Four spins coupled to one boson mode

X and Z are Pauli matrices, a string is a product of them, and a annihilates a boson. Enclose the lowest eigenvalue E₀ of
  (a) H = −2Z₃Z₄ − 2X₁ − 2X₂ − 4X₃ − 4X₄ + 2a†a + (a + a†)(Z₁ + 2Z₂ + Z₃)
  (b) H = Z₃Z₄ − 4X₁ − 4X₂ − 2X₃ − 2X₄ + a†a + (a + a†)(2Z₁ + 2Z₂ + Z₃)
  (c) H = Z₃Z₄ − 4X₁ − X₂ − X₃ − 2X₄ + 4a†a + (a + a†)(Z₁ + 2Z₂ + 2Z₃)
  (d) H = −Z₃Z₄ − 4X₁ − 2X₂ − 2X₃ − 4X₄ + a†a + (a + a†)(Z₁ + Z₂ + 2Z₃)

Bounds are rounded outwards (lower ones down, upper ones up). Percentages come from the rounded numbers as printed.

(a) A mode of frequency ω that couples to a spin operator Q has ωa†a + (a + a†)Q = ω(a + Q/ω)†(a + Q/ω) − Q²/ω. The first term is nonnegative, and is dropped. Here Q²/ω is
  (Z₁ + 2Z₂ + Z₃)²/2 = 3 + 2Z₁Z₂ + Z₁Z₃ + 2Z₂Z₃, for a
so H ≥ −3 + K, with K = −2Z₃Z₄ − 2X₁ − 2X₂ − 4X₃ − 4X₄ − 2Z₁Z₂ − Z₁Z₃ − 2Z₂Z₃. On any set of mutually anticommuting strings P, Σ⟨P⟩² ≤ 1, because the operator Σ⟨P⟩P has the mean Σ⟨P⟩² and squares to that same number. These inequalities can be added with weights. The weighted sets
  5 × {X₁, Z₁Z₂}
  3 × {X₂, Z₁Z₂}
  4 × {X₃, Z₁Z₃}
  2 × {X₂, Z₂Z₃}
  6 × {X₃, Z₂Z₃}
  9 × {Z₃Z₄, X₄}
add up to 9⟨Z₃Z₄⟩² + 5⟨X₁⟩² + 5⟨X₂⟩² + 10⟨X₃⟩² + 9⟨X₄⟩² + 8⟨Z₁Z₂⟩² + 4⟨Z₁Z₃⟩² + 8⟨Z₂Z₃⟩² ≤ 29. By Cauchy–Schwarz, with each squared coupling divided by its coefficient in that sum,
  ⟨K⟩² ≤ 29·(4/9 + 4/5 + 4/5 + 16/10 + 16/9 + 4/8 + 1/4 + 4/8) = 34829/180,
so E₀ ≥ −16.9103.

For an upper bound, give the spins (⟨Z⟩, ⟨X⟩) = (0.8, 0.6), (0.96, 0.28), (0.6, 0.8), (0.28, 0.96), so that ⟨Q⟩ is 3.32 for a. A coherent state with a = −⟨Q⟩/ω adds −⟨Q⟩²/ω, and ⟨H⟩ = −2·0.6·0.28 − 2·0.6 − 2·0.28 − 4·0.8 − 4·0.96 − 0.5·11.0224 = −14.6472.

Hence −16.9103 ≤ E₀ ≤ −14.6472, a gap of 15% of the trial energy's depth below the mean over all spin states with no bosons (at 0). Numerically (uncertified) E₀ ≈ −14.9501, so the lower bound has 87% of the slack.

(b) Here Q²/ω is
  (2Z₁ + 2Z₂ + Z₃)²/1 = 9 + 8Z₁Z₂ + 4Z₁Z₃ + 4Z₂Z₃, for a
so H ≥ −9 + K, with K = Z₃Z₄ − 4X₁ − 4X₂ − 2X₃ − 2X₄ − 8Z₁Z₂ − 4Z₁Z₃ − 4Z₂Z₃. The weighted sets
  3 × {X₁, Z₁Z₂}
  1 × {X₂, Z₁Z₂}
  2 × {X₃, Z₁Z₃}
  2 × {X₂, Z₂Z₃}
  1 × {Z₃Z₄, X₄}
add up to ⟨Z₃Z₄⟩² + 3⟨X₁⟩² + 3⟨X₂⟩² + 2⟨X₃⟩² + ⟨X₄⟩² + 4⟨Z₁Z₂⟩² + 2⟨Z₁Z₃⟩² + 2⟨Z₂Z₃⟩² ≤ 9. By Cauchy–Schwarz,
  ⟨K⟩² ≤ 9·(1 + 16/3 + 16/3 + 4/2 + 4 + 64/4 + 16/2 + 16/2) = 447,
so E₀ ≥ −9 − √447 ≥ −30.1424.

For an upper bound, give the spins (⟨Z⟩, ⟨X⟩) = (−0.96, 0.28), (−0.96, 0.28), (−0.96, 0.28), (0.28, 0.96), so that ⟨Q⟩ is −4.8 for a. Then ⟨H⟩ = (−0.96)·0.28 − 4·0.28 − 4·0.28 − 2·0.28 − 2·0.96 − 23.04 = −28.0288.

Hence −30.1424 ≤ E₀ ≤ −28.0288, a gap of 7.5% of the trial energy's depth below the mean over all spin states with no bosons (at 0). Numerically E₀ ≈ −28.2387, so the lower bound has 90% of the slack.

(c) Here Q²/ω is
  (Z₁ + 2Z₂ + 2Z₃)²/4 = 9/4 + Z₁Z₂ + Z₁Z₃ + 2Z₂Z₃, for a
so H ≥ −9/4 + K, with K = Z₃Z₄ − 4X₁ − X₂ − X₃ − 2X₄ − Z₁Z₂ − Z₁Z₃ − 2Z₂Z₃. The weighted sets
  3 × {X₁, Z₁Z₂}
  3 × {X₁, Z₁Z₃}
  2 × {X₂, Z₂Z₃}
  2 × {X₃, Z₂Z₃}
  3 × {Z₃Z₄, X₄}
add up to 3⟨Z₃Z₄⟩² + 6⟨X₁⟩² + 2⟨X₂⟩² + 2⟨X₃⟩² + 3⟨X₄⟩² + 3⟨Z₁Z₂⟩² + 3⟨Z₁Z₃⟩² + 4⟨Z₂Z₃⟩² ≤ 13. By Cauchy–Schwarz,
  ⟨K⟩² ≤ 13·(1/3 + 16/6 + 1/2 + 1/2 + 4/3 + 1/3 + 1/3 + 4/4) = 91,
so E₀ ≥ −9/4 − √91 ≥ −11.7894.

For an upper bound, give the spins (⟨Z⟩, ⟨X⟩) = (0.6, 0.8), (0.96, 0.28), (0.96, 0.28), (−0.28, 0.96), so that ⟨Q⟩ is 4.44 for a. Then ⟨H⟩ = 0.96·(−0.28) − 4·0.8 − 0.28 − 0.28 − 2·0.96 − 0.25·19.7136 = −10.8772.

Hence −11.7894 ≤ E₀ ≤ −10.8772, a gap of 8.4% of the trial energy's depth below the mean over all spin states with no bosons (at 0). Numerically E₀ ≈ −11.1491, so the lower bound has 70% of the slack.

(d) Here Q²/ω is
  (Z₁ + Z₂ + 2Z₃)²/1 = 6 + 2Z₁Z₂ + 4Z₁Z₃ + 4Z₂Z₃, for a
so H ≥ −6 + K, with K = −Z₃Z₄ − 4X₁ − 2X₂ − 2X₃ − 4X₄ − 2Z₁Z₂ − 4Z₁Z₃ − 4Z₂Z₃. The weighted sets
  4 × {X₁, Z₁Z₂}
  6 × {X₁, Z₁Z₃}
  2 × {X₃, Z₁Z₃}
  5 × {X₂, Z₂Z₃}
  3 × {X₃, Z₂Z₃}
  6 × {Z₃Z₄, X₄}
add up to 6⟨Z₃Z₄⟩² + 10⟨X₁⟩² + 5⟨X₂⟩² + 5⟨X₃⟩² + 6⟨X₄⟩² + 4⟨Z₁Z₂⟩² + 8⟨Z₁Z₃⟩² + 8⟨Z₂Z₃⟩² ≤ 26. By Cauchy–Schwarz,
  ⟨K⟩² ≤ 26·(1/6 + 16/10 + 4/5 + 4/5 + 16/6 + 4/4 + 16/8 + 16/8) = 4303/15,
so E₀ ≥ −22.9372.

For an upper bound, give the spins (⟨Z⟩, ⟨X⟩) = (0.8, 0.6), (0.96, 0.28), (1, 0), (0.28, 0.96), so that ⟨Q⟩ is 3.76 for a. Then ⟨H⟩ = −0.28 − 4·0.6 − 2·0.28 − 4·0.96 − 14.1376 = −21.2176.

Hence −22.9372 ≤ E₀ ≤ −21.2176, a gap of 8.1% of the trial energy's depth below the mean over all spin states with no bosons (at 0). Numerically E₀ ≈ −21.4794, so the lower bound has 85% of the slack.